Zero-range trimers of two identical ¹³³Cs bosons and one ⁵²Cr atom

Two identical ¹³³Cs bosons and one ⁵²Cr atom are at rest in the continuum, with orbital angular momentum L = 0. Units are such that ħ²/2m = 52/133 and 1. The ¹³³Cs–⁵²Cr and ¹³³Cs–¹³³Cs pairs have zero-range s-wave forces, which act only while the third particle's wave number q is below Λ = 1. The scattering length is a₁ = −20, −200, −1000, ∞, 1000, 100 or 20 for the first, with a₂ = −300. Enclose the trimers' energies E = −B.

Bounds and ranges are rounded outwards (lower ends down, upper ends up), with λ and each entry of Schur's maximum rounded up. Percentage excesses come from the printed bounds.

Counting levels. Below the dimer threshold, the number of levels under −B equals the number of eigenvalues above 1 of the Skorniakov–Ter-Martirosian kernel K(q, q′) on 0 < q < Λ (Birman–Schwinger). With k = ħ²/2m, a pair ij and its spectator l have kinetic energy κp² + νq², where κ = kᵢ + kⱼ and ν = kₗ + kᵢkⱼ/κ, and d(q) is the pair's inverse scattering amplitude. Passing a particle k from a pair κ to a pair κ′ contributes w/(π sin φ) times the Legendre function Q₀(z) = artanh(1/z), where sin φ = k/√(κκ′) and w counts the exchanges:
¹³³Cs–⁵²Cr has κ = 185/133 and ν ≈ 0.6721, so d₁(q) = √(0.4832q² + (133/185)B) − 1/a₁;
¹³³Cs–¹³³Cs has κ = 104/133 and ν = 159/133, so d₂(q) = √((159/104)q² + (133/104)B) − 1/a₂;
w = 1 and sin φ ≈ 0.7189 give K₁₁ ≈ 0.4428 Q₀[((185/133)q² + (185/133)q′² + B)/(2qq′)]/√(d₁(q) d₁(q′));
w = √2 and sin φ ≈ 0.3749 give K₁₂ ≈ 1.201 Q₀[((104/133)q² + (185/133)q′² + B)/((104/133)qq′)]/√(d₁(q) d₂(q′)).
K is symmetric, and its other blocks vanish. These decimals are rounded, and everything is calculated from the unrounded κ, ν and sin φ.

Scale invariance. At B = 1/a = 0 and without the cut-off, each block multiplies q^(is − 1/2) by 2w sinh(φs)/[s sin 2φ cosh(πs/2)], with q measured in units of √κ. At s = 0 these form the matrix [1.6054, 1.5637; 1.5637, 0], whose top eigenvalue is at most λ = 2.561. It falls to 1 at s₀ ∈ [1.06247, 1.06248], so when every a is infinite there is an Efimov tower, with energy ratios tending to exp(2π/s₀) ≈ 370.1. Since Q₀ is positive and falls as B grows, Schur's test rules out levels below −B if d(q) ≥ λq√(ν/κ) for all q < Λ. Take a₁ = 20, where the threshold is at B ≈ 0.003477. The worst q is Λ, so B ≤ max of κ(λΛ√(ν/κ) + 1/a)² − νΛ², that is of 3.99 and 6.63.

Sharper tests. A trace of K² or K⁴ below 1 also excludes levels. For two-sided bounds, K is interpolated at n Gauss points on each of about 6 panels (more at shallower depths). Analyticity bounds the error in the Hilbert–Schmidt norm by a δ ∝ 3⁻ⁿ, and no eigenvalue moves by more. For the lowest level:
test | B ≥ | B ≤ | its excess over the best lower bound | time
Schur's test | – | 6.63 | 10406% | <0.01 s
tr K² < 1 | – | 0.0773 | 22% | 0.07 s
tr K⁴ < 1 | – | 0.063825 | 1.1% | 0.06 s
n = 7, δ ≈ 0.051 | 0.051 | 0.078 | 24% | 0.1 s
n = 10, δ ≈ 0.0019 | 0.0626 | 0.0636 | 0.78% | 0.08 s
n = 14, δ ≈ 2.4×10⁻⁵ | 0.063098 | 0.063111 | 0.0099% | 0.09 s
n = 19, δ ≈ 9.7×10⁻⁸ | 0.06310477 | 0.06310493 | 0.00025% | 0.1 s
At that level K's largest eigenvalues in size are about 1.000, −0.344, 0.172, −0.048 and 0.032; all but the 1 are slack in the traces. The leading eigenvector is 74% ¹³³Cs–⁵²Cr and 26% ¹³³Cs–¹³³Cs. As the depth below threshold shrinks, the three highest eigenvalues rise (uncertified; the trace runs over all, unrounded):
depth | first | second | third | tr K²
6 | 0.0291 | 8.4×10⁻⁵ | 4.9×10⁻⁷ | 0.0009542
0.6 | 0.3174 | 0.0147 | 0.00097 | 0.1141
0.06 | 0.9981 | 0.1712 | 0.0319 | 1.147
0.006 | 1.670 | 0.5164 | 0.1508 | 3.378
0.0006 | 2.273 | 0.8844 | 0.3049 | 6.456
6×10⁻⁶ | 3.009 | 1.204 | 0.4394 | 11.16
6×10⁻⁸ | 3.145 | 1.247 | 0.4573 | 12.11

The spectrum, with n = 19 (14 for the last column) and up to five levels. Depths are measured from the threshold.
a₁ | threshold B | depths of the levels | any other is shallower than
−20 | 0 | [0.02738, 0.02739] | 7×10⁻¹⁰
−200 | 0 | [0.04155, 0.04156]; [2.421×10⁻⁵, 2.422×10⁻⁵] | 7×10⁻¹⁰
−1000 | 0 | [0.04296, 0.04297]; [8.106×10⁻⁵, 8.107×10⁻⁵] | 7×10⁻¹⁰
∞ | 0 | [0.04331, 0.04332]; [9.955×10⁻⁵, 9.956×10⁻⁵]; [5.823×10⁻⁸, 5.825×10⁻⁸] | 7×10⁻¹⁰
1000 | 1.391×10⁻⁶ | [0.04367, 0.04368]; [0.0001183, 0.0001184]; [5.744×10⁻⁷, 5.745×10⁻⁷] | 7×10⁻¹⁰
100 | 0.0001391 | [0.04682, 0.04683]; [0.0002446, 0.0002447] | 1×10⁻⁸
20 | 0.003477 | [0.05962, 0.05963]; [0.0002280, 0.0002281] | 3×10⁻⁷
At a₁ = −20, −200 and −1000 the trimer is Borromean, as no pair binds.